Heat-bath dynamics of the paths of a 3-state Markov chain

A doubly infinite sequence of the letters a, b, c is a stationary Markov chain, whose transition matrix is [[2,1,1], [3,0,1], [1,2,1]]/4. At rate 1 each site is redrawn given all the others. Bound the generator's gap Δ in equilibrium.

All bounds are rounded outwards (lower ones down, upper ones up). The percentage width comes from the printed bounds, as does the percentage after “at least”, which is rounded down.

Minus the generator is H = Σhᵢ, with projectors hᵢ = 1 − (conditional average over site i). In each context, with a dot for that site, the odds of a:b:c are
4:3:1 in a·a
1:0:1 in a·b
2:1:1 in a·c
6:0:1 in b·a
3:0:2 in b·b
3:0:1 in b·c
2:6:1 in c·a
1:0:2 in c·b
1:2:1 in c·c
The moves connect all fillings of 2 or more sites, so only constants are invariant.

Path coupling gives Δ ≥ κ if a one-site difference between two copies always heals faster, by κ, than it spreads. The same update rule extends to forbidden configurations, so the copies may pass through those. The difference heals at rate 1, and spreads at the total variation by which it shifts a neighbour's law. When the site beyond is a, b, c, that is:
difference | left | right | worst total
a/b | 3/8, 9/35, 2/3 | 3/8, 1/10, 1/4 | 25/24
a/c | 1/8, 3/28, 1/6 | 7/24, 1/6, 1/4 | 11/24
b/c | 1/4, 3/20, 1/2 | 2/3, 4/15, 1/2 | 7/6
So κ = 1 − 7/6 = −1/6, which fails.

H² is H plus anticommutators, and only nearby ones can be negative. They obey {hᵢ,hⱼ} ≥ −c(hᵢ + hⱼ), with c the largest canonical correlation below 1 between the two sites, given the rest. The leading cases, one for each nonzero value:
context | joint weights | c²
a··a | [[8,6,2], [6,0,1], [2,6,1]] | 31/126
a··b | [[4,0,4], [3,0,2], [1,0,2]] | 1/30
a··c | [[4,2,2], [3,0,1], [1,2,1]] | 3/16
b··a | [[12,9,3], [0,0,0], [2,6,1]] | 0.07351
b··b | [[6,0,6], [0,0,0], [1,0,2]] | 6²/(12·3·7·8) = 1/56
b··c | [[6,3,3], [0,0,0], [1,2,1]] | 9/140
c··a | [[4,3,1], [12,0,2], [2,6,1]] | 0.4071
c··b | [[2,0,2], [6,0,4], [1,0,2]] | 43/1080
c··c | [[2,1,1], [6,0,2], [1,2,1]] | 11/36
So c ≤ 0.639: H² ≥ (1 − 2c)H has coefficient −0.278 and fails.

The transfer matrix on a, b, c is [[2,1,1], [3,0,1], [1,2,1]]/4. From (4x + 1)x(x − 1) = 0 its top eigenvalue is 1, with left vector (2, 1, 1) and right (1, 1, 1). So P(aa) = 1/4, P(ab) = 1/8, P(ac) = 1/8, P(ba) = 3/16, P(bc) = 1/16, P(ca) = 1/16, P(cb) = 1/8, P(cc) = 1/16.

Upper bounds. A test function Σₓe^(ikx)uₓ gives Δ ≤ f/S, its Dirichlet form over its variance, per site. Below, [w] is 1 where the string w occurs and 0 elsewhere. For u = [b] at k = π, f sums probability × rate × |change|² over one direction of each move that contributes: a(b→a) 1/8 × 1/2 × 1; a(c→b)a 1/32 × 3/8 × 1; a(c→b)c 1/32 × 1/4 × 1; c(b→a)a 3/32 × 2/9 × 1; c(b→a)c 1/32 × 1/4 × 1; c(c→b)a 1/64 × 2/3 × 1; c(c→b)c 1/64 × 1/2 × 1. S is the Fourier sum of the covariances at all distances. The best few distinct bounds from each length of string, with k the best multiple of π/2 or π/3 for each u:
u | mean | covariance at distance 0, 1, … | k | S | f | Δ ≤
[b] | 1/4 | 3/16, −1/16, 1/64 | π | 17/48 | 33/256 | 99/272
[a] − [b] | 1/4 | 11/16, −1/8, 1/32 | π | 49/48 | 0.5265 | 0.516
[a] − [c] | 1/4 | 11/16, 1/16, −1/64 | 0 | 63/80 | 0.626 | 0.795
[b] − [c] | 0 | 1/2, −1/8, 1/32 | π | 5/6 | 0.366 | 0.440
[ba] | 3/16 | 39/256, −9/256, 0 | π | 57/256 | 599/4480 | 0.601
[cb] | 1/8 | 7/64, −1/64, 0 | π | 9/64 | 103/960 | 103/135
[baa] | 3/32 | 87/1024, −9/1024, −9/1024 | π | 87/1024 | 157/1792 | 628/609
[cba] | 3/32 | 87/1024, −9/1024, −9/1024 | π | 87/1024 | 0.0844 | 0.994
Optimizing u on 2, 3, 4, 5, 6 sites (5, 14, 38, 104, 284 parameters, 0.4 s) gives Δ ≤ 0.353, 0.33352, 0.33328, 0.33327, 0.33327 at k = π.

Lower bounds. Let εₘ be the least nonzero level of m consecutive terms with the worst fixed boundary. Terms more than 1 apart commute, so their products are ≥ 0, and ‖h‖ ≤ 1. Squaring the block and adding its translates, as Knabe did, then gives Δ ≥ (mεₘ − 1)/(m − 1). Gosset and Mozgunov's weights j(m + 1 − j) on the terms give (35/32)(ε₅ − 1/7) at m = 5. A semidefinite program also finds a γ for which H² − γH splits into positive m-term pieces and positive distant products, so Δ ≥ γ.
m | largest matrix | εₘ ≥ | that boundary | Knabe | Gosset–Mozgunov | unknowns in the program | γ | seconds
2 | 8 | 0.3619 | c…a | none | none | 17 | 0.0390 | 0.04
3 | 22 | 0.3464 | c…a | 0.0196 | 0.0644 | 178 | 0.316 | 0.09
4 | 60 | 0.3449 | c…a | 0.126 | 0.1725 | 1470 | 0.33302 | 1
5 | 164 | 0.3404 | c…a | 0.1755 | 0.216 | – | not run | 0.08

So 0.33302 ≤ Δ ≤ 0.33327, a width of 0.075% of the upper bound. The level ε₅ exceeds Δ by at least 2.1%.